Cutting a C₁₂H₁₀ hydrocarbon with one square and one hexagon into fragments: lower bounds in the Hubbard model

The molecule is C₁₂H₁₀, with the SMILES C=Cc1cccc(C2=CC=C2)c1. Its 12 carbons, numbered in that order, have one π orbital each, and the 13 bonds are 1–2–…–11, 3–12, 7–12 and 8–11. The Hamiltonian is H = −t Σ hᵢⱼ + U Σ nᵢ↑nᵢ↓, where hᵢⱼ = Σσ (c†ᵢσ cⱼσ + h.c.) hops along a bond. Here t = 1 and U = 3, so energies are in units of t.

We bound E₀, the lowest energy of this finite lattice model with 12 π electrons, using interacting pieces of at most six atoms.

Bounds are rounded outwards (lower ones down, upper ones up), unless marked “about”. Gaps and percentages come from the printed numbers.

From above, the best determinant found, which breaks spin symmetry with |n↑ − n↓| up to 0.77, gives −7.383 and a Lanczos vector of spin 0 over 853,776 determinants gives E₀ ≤ −8.537, with a hopping energy of −13.1. For a lower bound, put xᵢ = nᵢ − 1 and qᵢ = xᵢ²/2. Since Σxᵢ = 0, the on-site terms equal 3Σqᵢ. If H is cut into pieces, E₀ is at least the sum of their lowest eigenvalues, each taken over all electron numbers N and spins S (Anderson's bound).

Start with the stars (an atom and its neighbours). A piece that lies inside a larger one is dropped. Each term is shared equally among those of the 11 pieces that contain it. Like pieces share a row.

piece | how many | N, S | energy ≥
−h₁₂ − (1/2)h₂₃ + 3q₁ + (3/2)q₂ + (3/4)q₃ | 1 | 3, 1/2 | −1.3509
−(1/2)(h₂₃ + h₃₄ + h₃,₁₂) + (3/2)q₂ + (3/4)q₃ + q₄ + q₁₂ | 1 | 4, 1 | −1.1777
−(1/2)(h₃₄ + h₄₅) + (3/4)q₃ + q₄ + q₅ | 4 | 3, 1/2 | −0.9389
−(1/2)(h₃,₁₂ + h₇,₁₂) + (3/4)(q₃ + q₇) + q₁₂ | 1 | 3, 1/2 | −0.9672
−(1/2)(h₄₅ + h₅₆) + q₄ + q₅ + q₆ | 2 | 3, 1/2 | −0.9101
−(1/2)(h₆₇ + h₇₈ + h₇,₁₂) + q₆ + q₁₂ + (3/4)(q₇ + q₈) | 2 | 4, 1 | −1.2426

So E₀ ≥ −1.3509 − 1.1777 − 4×0.9389 − 0.9672 − 2×0.9101 − 2×1.2426 = −11.5568. The pieces' ground states disagree: ⟨h₆₇⟩ is 1.07 in {6, 7, 8, 12} but 1.37 in {5, 6, 7} (the symmetry-averaged trial state has 1.07), and ⟨q₃⟩ is 0.056 in {1, 2, 3} but 0.191 in {2, 3, 4, 12} (the trial state has 0.161). Moving a little of a term to the piece where it contributes the higher energy raises the sum.

The next table tunes the shares, then adds a free-electron piece that spans the whole graph (its minimum is −Σ|one-electron levels|), and then lets overlapping pieces trade terms Sᵢ·Sⱼ, xᵢxⱼ and longer hops that cancel in the sum. A linking piece is a bond that those rings miss, with its neighbours if that makes at most six.

pieces | how many | atoms in each | equal | tuned | free piece | trades | gap/hopping energy | seconds
bonds | 13 | 2 | −18.568 | −18.514 | −12.839 | −12.839 | 33% | 1.9
stars | 11 | 3–4 | −11.557 | −10.392 | −10.140 | −10.008 | 11% | 4.0
connected triples | 17 | 3 | −12.555 | −11.522 | −10.727 | −10.695 | 16% | 5.4
squares and hexagons with linking pieces | 4 | 4–6 | −9.796 | −9.218 | −9.218 | −9.007 | 3.6% | 11
connected sets of four | 22 | 4 | −12.306 | −9.523 | −9.523 | −9.196 | 5.0% | 16
bonds with all their neighbours | 9 | 4–6 | −10.690 | −9.178 | −9.178 | −8.925 | 3.0% | 18

For the bonds with all their neighbours, the three steps remove 70%, 0% and 12% of the equal shares' gap. Without the free piece, the tuned bonds do worse than simply dropping U, which gives about −14.95.

Here is a whole certificate on the squares and hexagons with linking pieces, with the shares from the column “trades” rounded. One piece is left with no terms. A piece's slack is its mean in the trial state less its bound.

piece | copies | N, S | energy ≥ | slack
−(h₁₂ + h₂₃) − 0.55h₃₄ − 0.7h₃,₁₂ + 3(q₁ + q₂) + 2.6q₃ + 0.45q₄ + 0.75q₁₂ + 0.1x₃x₄ − 0.15x₄x₁₂ + 0.4S₃·S₄ + 0.25S₃·S₁₂ + 0.7S₄·S₁₂ | 1 | 4, 0 or 6, 0 | −2.531 | 0.108
−0.45h₃₄ − 0.3h₃,₁₂ − (h₄₅ + h₅₆) − 0.35h₆₇ − 0.2h₇,₁₂ + 0.4q₃ + 2.55q₄ + 3q₅ + 2.65q₆ + 0.2q₇ + 1.7q₁₂ − 0.1x₃x₄ + 0.15x₄x₁₂ + 0.1x₆x₇ + 0.25x₆x₁₂ + 0.2x₇x₁₂ − 0.4S₃·S₄ − 0.25S₃·S₁₂ − 0.7S₄·S₁₂ − 0.35S₆·S₇ − 0.45S₆·S₁₂ − 0.3S₇·S₁₂ | 1 | 6, 0 | −2.161 | 0.117
−0.65h₆₇ − h₇₈ − 0.8h₇,₁₂ − 0.1(h₈₉ + h₈,₁₁) + 0.35q₆ + 2.8q₇ + 3q₈ + 0.25(q₉ + q₁₁) + 0.55q₁₂ − 0.1x₆x₇ − 0.25x₆x₁₂ − 0.2x₇x₁₂ + 1.1(x₈x₉ + x₈x₁₁) + 0.4x₉x₁₁ + 0.35S₆·S₇ + 0.45S₆·S₁₂ + 0.3S₇·S₁₂ + 0.25(S₈·S₉ + S₈·S₁₁ + S₉·S₁₁) | 1 | 6, 0 | −2.117 | 0.251
−0.9(h₈₉ + h₈,₁₁) − (h₉,₁₀ + h₁₀,₁₁) + 2.75(q₉ + q₁₁) + 3q₁₀ − 1.1(x₈x₉ + x₈x₁₁) − 0.4x₉x₁₁ − 0.25(S₈·S₉ + S₈·S₁₁ + S₉·S₁₁) | 1 | 2, 0 or 6, 0 | −2.234 | 0.030

So E₀ ≥ −2.531 − 2.161 − 2.117 − 2.234 = −9.043. The slacks add up to 0.506, which is this certificate's gap, and 50% of that lies in the piece on {6, 7, 8, 9, 11, 12}. The best entry in the table of all the cuts gives −8.925 ≤ E₀ ≤ −8.537.